Barta bounds for the even (0,2) level of charges 4 and 1 in a plane at R = 2

An electron in ℝ² has H = −½Δ − 4/r_A − 1/r_B in atomic units, with A and B fixed 2 apart. With ξ = (r_A+r_B)/2 and η = (r_B−r_A)/2, the even (0,2) state is f(ξ)g(η), where f has no node and g has 2 nodes. We enclose its energy E without any integral.

Bounds are rounded outwards (lower ones down, upper ones up). Gaps come from the printed bounds.

For E = −(1/2)p², 2r_Ar_B(H−E) acts on fg as the sum of
X = −(ξ²−1)∂² − ξ∂ + p²(ξ²−1) − 10ξ and Y = −(1−η²)∂² + η∂ + p²(1−η²) − 6η.
X's lowest eigenvalue α and Y's third β grow with p and cancel at this level, so α + β ≥ 0 at some p proves E ≥ −(1/2)p². Barta's inequality, applied between the nodes, keeps them within the ranges of Xf/f and Yg/g for trial functions with the right numbers of nodes. These ratios have poles unless Xf and Yg vanish at the nodes.

From below, take p = 2.717, t = (ξ−1)/(ξ+1) in [0,1), and f = (ξ+1)^(1.3403) e^(−2.717ξ)h(t). Then Xf/f has the term (5.434×1.8403 − 10)ξ ≥ 0.0001902, and the rest is −7.9533 − 1.1263t − [t(1−t)²h″ + (0.5 − 10.1874t − 1.1806t²)h′]/h. Put h = exp(∫v dt) with v = 0.1103. That makes the rest
−8.0085 − 0.0147t + 0.1546t² − 0.0122t³,
whose turning and end values are −8.0085 at t = 0, −8.0088 at 0.05 and −7.8809 at 1. Adding the ξ term's 0.0001902, α ≥ −8.009.
Put g = (η+0.1808)(η−0.9118)exp(∫v dη) with v = ℓ + (η+0.1808)(η−0.9118)(−0.3226 − 0.0818η), where ℓ ≈ 0.9818 + 0.8847η has the least degree that makes Yg vanish at −0.1808 and 0.9118. Then Yg/g = 7.3821 − 6η − 7.3821η² − (1−η²)(2.2051 + 1.8217η + 0.4967η² − 0.7654η³ − 0.1165η⁴ + 0.0430η⁵ + 0.0067η⁶) + η(1.0349 + 1.1340η − 0.2628η² − 0.0818η³) − (−2.9537 − 6.3913η − 4.3378η² + 1.1708η³ + 0.3272η⁴), the last bracket coming from differentiating the factor (η+0.1808)(η−0.9118). That is
8.1306 − 0.3955η − 0.2018η² + 1.1535η³ + 0.2041η⁴ − 0.8084η⁵ − 0.1232η⁶ + 0.0430η⁷ + 0.0067η⁸,
whose turning and end values are 8.0239 at η = −1, 8.0092 at −0.92, 8.2036 at −0.31, 8.0094 at 0.44, 8.0744 at 0.84 and 8.0091 at 1. So β ≥ 8.009, α + β ≥ 0, and E ≥ −(1/2)(2.717)² ≥ −3.692. Here and below, coefficients are shown rounded, but each step and value uses the exact ones.

From above, take p = 2.694, and f = (ξ+1)^(1.3559) e^(−2.694ξ)h(t). Then Xf/f has the term (5.388×1.8559 − 10)ξ ≤ −0.0004108, and the rest is −7.98354 − 1.16051t − [t(1−t)²h″ + (0.5 − 10.0642t − 1.2118t²)h′]/h. Put h = exp(∫v dt) with v = 0.1029. That makes the rest
−8.03499 − 0.13550t + 0.14587t² − 0.01059t³,
whose turning and end values are −8.03499 at t = 0, −8.06760 at 0.49 and −8.03520 at 1. Adding the ξ term's −0.0004108, α ≤ −8.0354.
Put g = (η+0.1933)(η−0.9103)exp(∫v dη) with v = ℓ + (η+0.1933)(η−0.9103)(−0.3917 − 0.1416η), where ℓ ≈ 0.97113 + 0.85570η has the least degree that makes Yg vanish at −0.1933 and 0.9103. Then Yg/g = 7.25764 − 6η − 7.25764η² − (1−η²)(2.24318 + 1.83563η + 0.32061η² − 0.96859η³ − 0.24473η⁴ + 0.08218η⁵ + 0.02005η⁶) + η(1.04005 + 1.16146η − 0.29017η² − 0.1416η³) − (−2.89020 − 6.47534η − 4.55089η² + 1.36375η³ + 0.5664η⁴)
= 7.90466 − 0.32023η + 0.37729η² + 1.15030η³ − 0.14267η⁴ − 1.05077η⁵ − 0.26478η⁶ + 0.08218η⁷ + 0.02005η⁸,
whose turning and end values are 8.03308 at η = −1, 8.01400 at −0.86, 8.03509 at −0.53, 7.86380 at 0.22, 8.03344 at 0.76 and 7.75603 at 1. So β ≤ 8.0351, α + β ≤ −0.0003, and E ≤ −(1/2)(2.694)² ≤ −3.628.

At p = 2.717, α's floor −8.009 becomes −9.08 without the coefficient 0.1103. At p = 2.717, β's floor 8.009 becomes 7.77 with the node −0.1808 at −0.2308, 7.89 with the node −0.1808 at −0.1308, 2.71 with the node 0.9118 at 0.8618, −2.96 with the node 0.9118 at 0.9618, 7.51 without the coefficient −0.3226 and 7.88 without the coefficient −0.0818. Without (ξ+1)^(1.3403), Xf/f would fall like −7.283ξ and give no bound.

Tuning p, the nodes and the polynomials in the two exponents, of the listed degrees in t and η, gives these bounds on E. It starts from a fit to the finite-difference results below. The slack is how far the floors lie under α and β at the true p.
degrees | lower | upper | gap/(−E) | slack under α, β | time
0, 2 | −4.63 | −3.24 | 38% | 1, 0.3 | 0.1 s
0, 3 | −4.45 | −3.52 | 25% | 1, 0.05 | 90 ms
1, 4 | −3.691 | −3.630 | 1.7% | 0.0006, 0.02 | 0.1 s
1, 5 | −3.673 | −3.662 | 0.30% | 0.0006, 0.002 | 0.1 s
2, 6 | −3.6715 | −3.6675 | 0.11% | 5×10⁻⁵, 0.002 | 90 ms
3, 8 | −3.66982 | −3.66956 | 0.0071% | <10⁻⁶, 0.0001 | 0.1 s
4, 10 | −3.6697240 | −3.6697149 | 0.00025% | <10⁻⁶, 4×10⁻⁶ | 0.2 s

Finite differences, uncertified, give E ≈ −3.66972 and α = −β ≈ −8.019, with g vanishing at η ≈ −0.178 and 0.912.